Casimir bounds for a Heisenberg magnet on a graph of six sites and ten bonds

Site i has spin sᵢ and spin vector Sᵢ (ħ = 1). Enclose the lowest eigenvalue E₀ of
  (a) H = 4S₁·S₂ + S₁·S₃ + 4S₂·S₃ + 4S₂·S₄ + 4S₂·S₅ + S₃·S₄ + S₃·S₅ + 4S₃·S₆ + S₄·S₆ + S₅·S₆, with all spins 3/2
  (b) H = 4S₁·S₂ + 3S₁·S₃ + 3S₂·S₃ + 3S₂·S₄ + 3S₂·S₅ + 5S₃·S₄ + 5S₃·S₅ + 5S₃·S₆ + 5S₄·S₆ + 5S₅·S₆, with spin 5/2 on sites 1, 4, 5 and 6; 1/2 on sites 2 and 3

(a) Giving each term its own lowest eigenvalue, E₀ ≥ −375/4. Larger blocks can do better, and the addition of angular momenta solves some of them.

If the spins of two groups of sites add up to p ≥ q, the scalar product of their spin vectors is at least −q(p + 1). Allowing stars (a site with some of its neighbours), write H as the sum of the left sides in
  2S₃·S₆ ≥ −2·(3/2)·(5/2) = −15/2
  S₂·(S₁ + S₄ + S₅) ≥ −(3/2)·(11/2) = −33/4
  3S₂·(S₁ + S₃ + S₄ + S₅) ≥ −3·(3/2)·7 = −63/2
  S₃·(S₁ + S₂ + S₄ + S₅ + S₆) ≥ −(3/2)·(17/2) = −51/4
  S₆·(S₃ + S₄ + S₅) ≥ −33/4
The shared terms add up: 2 + 1 + 1 = 4 for S₃·S₆; 1 + 3 = 4 for S₁·S₂, S₂·S₄, S₂·S₅; 3 + 1 = 4 for S₂·S₃. So E₀ ≥ −273/4 = −68.25.

Over all pairs of a group with total spin S, Σ Sᵢ·Sⱼ = [S(S+1) − Σ sᵢ(sᵢ+1)]/2. Allowing fully connected groups, write H as the sum of the left sides in
  2S₃·S₆ ≥ −15/2
  S₂·(S₄ + S₅) ≥ −(3/2)·4 = −6
  3S₂·(S₁ + S₃ + S₄ + S₅) ≥ −63/2
  S₁·S₂ + S₁·S₃ + S₂·S₃ ≥ (3/4 − 3·(15/4))/2 = −21/4
  S₃·S₄ + S₃·S₆ + S₄·S₆ ≥ −21/4
  S₃·S₅ + S₃·S₆ + S₅·S₆ ≥ −21/4
Here 2 + 1 + 1 = 4 for S₃·S₆; 1 + 3 = 4 for S₂·S₄, S₂·S₅; 3 + 1 = 4 for S₁·S₂, S₂·S₃. So E₀ ≥ −243/4 = −60.75. Allowing bipartite blocks (two groups with every bond between them) gains nothing.

For an upper bound, take the state with
  S₁ + S₃ + S₄ + S₅ (spin 6) and S₂ + S₆ (spin 3) coupled to spin 3 up, with scalar product −21 and ⟨S₁ᶻ⟩ = ⟨S₃ᶻ⟩ = ⟨S₄ᶻ⟩ = ⟨S₅ᶻ⟩ = 21/16, ⟨S₂ᶻ⟩ = ⟨S₆ᶻ⟩ = −9/8
In a group of sites at its largest spin p, Sᵢ acts as sᵢ/p times the group's spin, and an inner bond gives sᵢsⱼ. The moments follow from a rule: if spins p and q are coupled to total spin S with Sᶻ = S, the first has the mean z component [S(S+1) + p(p+1) − q(q+1)]/(2S + 2). This gives ⟨H⟩ = 4·(−21/8) + 9/4 + 4·(−21/8) + 4·(−21/8) + 4·(−21/8) + 9/4 + 9/4 + 4·(−21/8) − 21/8 − 21/8 = −51.

Hence −60.75 ≤ E₀ ≤ −51, a gap of 19% of the trial energy's depth below the spectrum's mean (at 0). Numerically (uncertified) E₀ ≈ −52.7655, so the lower bound has 82% of the slack.

(b) Term by term, E₀ ≥ −555/4.

Allowing stars, write H as the sum of the left sides in
  S₁·S₂ ≥ −(1/2)·(7/2) = −7/4
  3S₂·(S₁ + S₄ + S₅) ≥ −3·(1/2)·(17/2) = −51/4
  2S₃·(S₄ + S₅) ≥ −2·(1/2)·6 = −6
  3S₃·(S₁ + S₂ + S₄ + S₅ + S₆) ≥ −3·(1/2)·(23/2) = −69/4
  3S₆·(S₄ + S₅) ≥ −3·(5/2)·6 = −45
  2S₆·(S₃ + S₄ + S₅) ≥ −2·(5/2)·(13/2) = −65/2
Here 1 + 3 = 4 for S₁·S₂; 2 + 3 = 5 for S₃·S₄, S₃·S₅; 3 + 2 = 5 for S₃·S₆, S₄·S₆, S₅·S₆. So E₀ ≥ −461/4 = −115.25.

Allowing fully connected groups, write H as the sum of the left sides in
  (1/2)S₁·S₂ ≥ −(1/2)·(1/2)·(7/2) = −7/8
  3S₂·(S₁ + S₄ + S₅) ≥ −51/4
  (5/2)S₃·(S₁ + S₂ + S₄ + S₅) ≥ −(5/2)·(1/2)·9 = −45/4
  (5/2)S₆·(S₄ + S₅) ≥ −(5/2)·(5/2)·6 = −75/2
  (1/2)[S₁·S₂ + S₁·S₃ + S₂·S₃] ≥ (1/2)(15/4 − 35/4 − 2·(3/4))/2 = −13/8
  (5/2)[S₃·S₄ + S₃·S₆ + S₄·S₆] ≥ (5/2)(3/4 − 3/4 − 2·(35/4))/2 = −175/8
  (5/2)[S₃·S₅ + S₃·S₆ + S₅·S₆] ≥ −175/8
Here 1/2 + 3 + 1/2 = 4 for S₁·S₂; 5/2 + 1/2 = 3 for S₁·S₃, S₂·S₃; 5/2 + 5/2 = 5 for S₃·S₄, S₃·S₅, S₄·S₆, S₅·S₆, S₃·S₆. So E₀ ≥ −431/4 = −107.75. Allowing bipartite blocks gains nothing.

For an upper bound, take the state with
  S₂ + S₃ + S₆ (spin 7/2) and S₄ + S₅ (spin 5) coupled to spin 3/2 up, with scalar product −21 and ⟨S₂ᶻ⟩ = ⟨S₃ᶻ⟩ = −3/10, ⟨S₄ᶻ⟩ = ⟨S₅ᶻ⟩ = 9/5, ⟨S₆ᶻ⟩ = −3/2
  S₁ᶻ = 5/2
A bond between separate factors of the state gives ⟨Sᵢᶻ⟩⟨Sⱼᶻ⟩. This gives ⟨H⟩ = 4·(5/2)·(−3/10) + 3·(5/2)·(−3/10) + 3·(1/4) + 3·(−3/2) + 3·(−3/2) + 5·(−3/2) + 5·(−3/2) + 5·(5/4) + 5·(−15/2) + 5·(−15/2) = −389/4 = −97.25.

Hence −107.75 ≤ E₀ ≤ −97.25, a gap of 11% of the trial energy's depth below the spectrum's mean (at 0). Numerically E₀ ≈ −100.1771, so the lower bound has 72% of the slack.